The best order of 6 unequal line charges in a linear harmonic trap

6 classical particles move on the x axis: 4 of kind A (charge q = 2, trap energy 0.5x²), 1 of kind B (charge q = 3, trap energy 0.5x²) and 1 of kind C (charge q = 9, trap energy 0.5x²). A pair at distance r adds −qq′ ln r. Find the order in the ground state, and enclose its energy E₀.

Bounds, including the cost of other orders, are rounded outwards (lower ones down, upper ones up), and the closest rival's energy down and its slack up. Percentages come from the printed bounds.

Clusters first. Write each trap energy as kx²/2. The k total 6, so Lagrange's identity bounds the trap energy below by Σ_pairs kk′r²/12, and each pair can be minimized alone.
pair | number | energy | best r | minimum
AA | 6 | (1/12)r² − 4 ln r | 4.899 | −4.3561
AB | 4 | (1/12)r² − 6 ln r | 6 | −7.7506
AC | 4 | (1/12)r² − 18 ln r | 10.392 | −33.1392
BC | 1 | (1/12)r² − 27 ln r | 12.728 | −55.1826
So E₀ ≥ −244.88. The sum of a triple's three such pair energies has the minimum (certified as below) AAA −11.682 (×4), AAB −18.471 (×6), AAC −69.248 (×6), BAC −95.307 (×4). Each pair lies in 4 triples, and dividing the total by 4 gives E₀ ≥ −238.57. The 15 clusters of 4, divided by 6, give −234.68. The 6 clusters of 5, divided by 4, give −231.99.

In a fixed order each pair energy is convex in x′ − x, so it lies above its tangent at trial positions, a constant force qq′/r. The particles then decouple. With G the net force on one from the others, minimizing kx²/2 − Gx gives E ≥ E_trial − Σ (kx − G)²/(2k) for that whole order. Take BAAAAC at −6.5, −3.4, −1.6, 0.2, 2.1, 9.3. For each later particle, a row gives the distance, the pair energy and the force on that particle.
B₁ | 3.1, −6.78841, 1.935 | 4.9, −9.53541, 1.224 | 6.7, −11.41265, 0.896 | 8.6, −12.91057, 0.698 | 15.8, −74.52027, 1.709
A₂ | 1.8, −2.35115, 2.222 | 3.6, −5.12374, 1.111 | 5.5, −6.81899, 0.727 | 12.7, −45.74884, 1.417
A₃ | 1.8, −2.35115, 2.222 | 3.7, −5.23333, 1.081 | 10.9, −42.99773, 1.651
A₄ | 1.9, −2.56742, 2.105 | 9.1, −39.74894, 1.978
A₅ | 7.2, −35.53346, 2.5
particle | G | kx | slack
B₁ | −6.462 | −6.5 | 0.00072
A₂ | −3.542 | −3.4 | 0.010
A₃ | −1.508 | −1.6 | 0.0042
A₄ | 0.146 | 0.2 | 0.0015
A₅ | 2.111 | 2.1 | 6.1×10⁻⁵
C₆ | 9.255 | 9.3 | 0.0010
The rows' pair energies sum to −115.16731 − 60.04272 − 50.58221 − 42.31636 − 35.53346, and the trap adds 73.65500. The minimum for BAAAAC is therefore in [−230.005, −229.987].

trial for BAAAAC | lower | upper | gap/(Σ_pairs qq′)
equal spacing 3.2 from −8, matched to the equilibrium | −268 | −211 | 39%
equilibrium rounded to 0.1 | −230.005 | −229.987 | 0.012%
equilibrium rounded to 0.01 | −229.99165 | −229.99139 | 0.00018%
equilibrium rounded to 0.001 | −229.9914584 | −229.9914518 | 4.5×10⁻⁶%
Here Σ_pairs qq′ = 147. Measured from the final upper bound, the cluster bounds leave 10%, 5.8%, 3.2% and 1.4%.

The closest rival, ABAAAC, taken at −6.1, −4, −1.6, 0.2, 2.1, 9.3, has the unbalanced forces 0.062, −0.085, 0.034, 0.002, 0.058, 0.028, so it can't go below its energy less its slack, −225.125 − 0.009 = −225.134. Certifying all 15 orders (up to reflection) at their equilibria, in interval arithmetic, took 0.04 s.
rank | order | spacings | E, at least
1 | BAAAAC | 3.05, 1.85, 1.78, 1.91, 7.18 | −229.9914533
2 | ABAAAC | 2.07, 2.42, 1.80, 1.91, 7.19 | −225.13
3 | AABAAC | 1.95, 1.98, 2.22, 1.92, 7.20 | −222.64
4 | AAAABC | 1.99, 1.77, 1.75, 2.37, 7.43 | −222.55
5 | AAABAC | 1.98, 1.76, 2.06, 2.25, 7.20 | −221.78
6 | ACAAAB | 2.97, 4.85, 1.83, 1.85, 3.06 | −194.39
7 | AAAACB | 1.97, 1.77, 1.79, 4.68, 4.25 | −189.88
8 | ABAACA | 2.03, 2.44, 1.86, 4.87, 2.96 | −189.25
9 | AABACA | 1.93, 1.94, 2.31, 4.90, 2.94 | −186.46
10 | AAABCA | 1.96, 1.75, 2.06, 5.29, 2.92 | −185.25
11 | AACAAB | 1.90, 3.24, 3.92, 1.87, 3.06 | −179.47
12 | AAACAB | 1.94, 1.78, 3.75, 3.46, 3.04 | −178.01
13 | AACABA | 1.89, 3.23, 3.97, 2.49, 1.98 | −174.04
14 | AAACBA | 1.94, 1.77, 3.73, 4.17, 1.91 | −172.19
15 | AABCAA | 1.90, 1.91, 4.51, 3.21, 1.89 | −170.89
The first equilibrium's energy is at most −229.9914532. So −229.9914533 ≤ E₀ ≤ −229.9914532, and the ground state is BAAAAC. Any inequivalent order costs at least 4.8 more, about 3.3% of Σ_pairs qq′.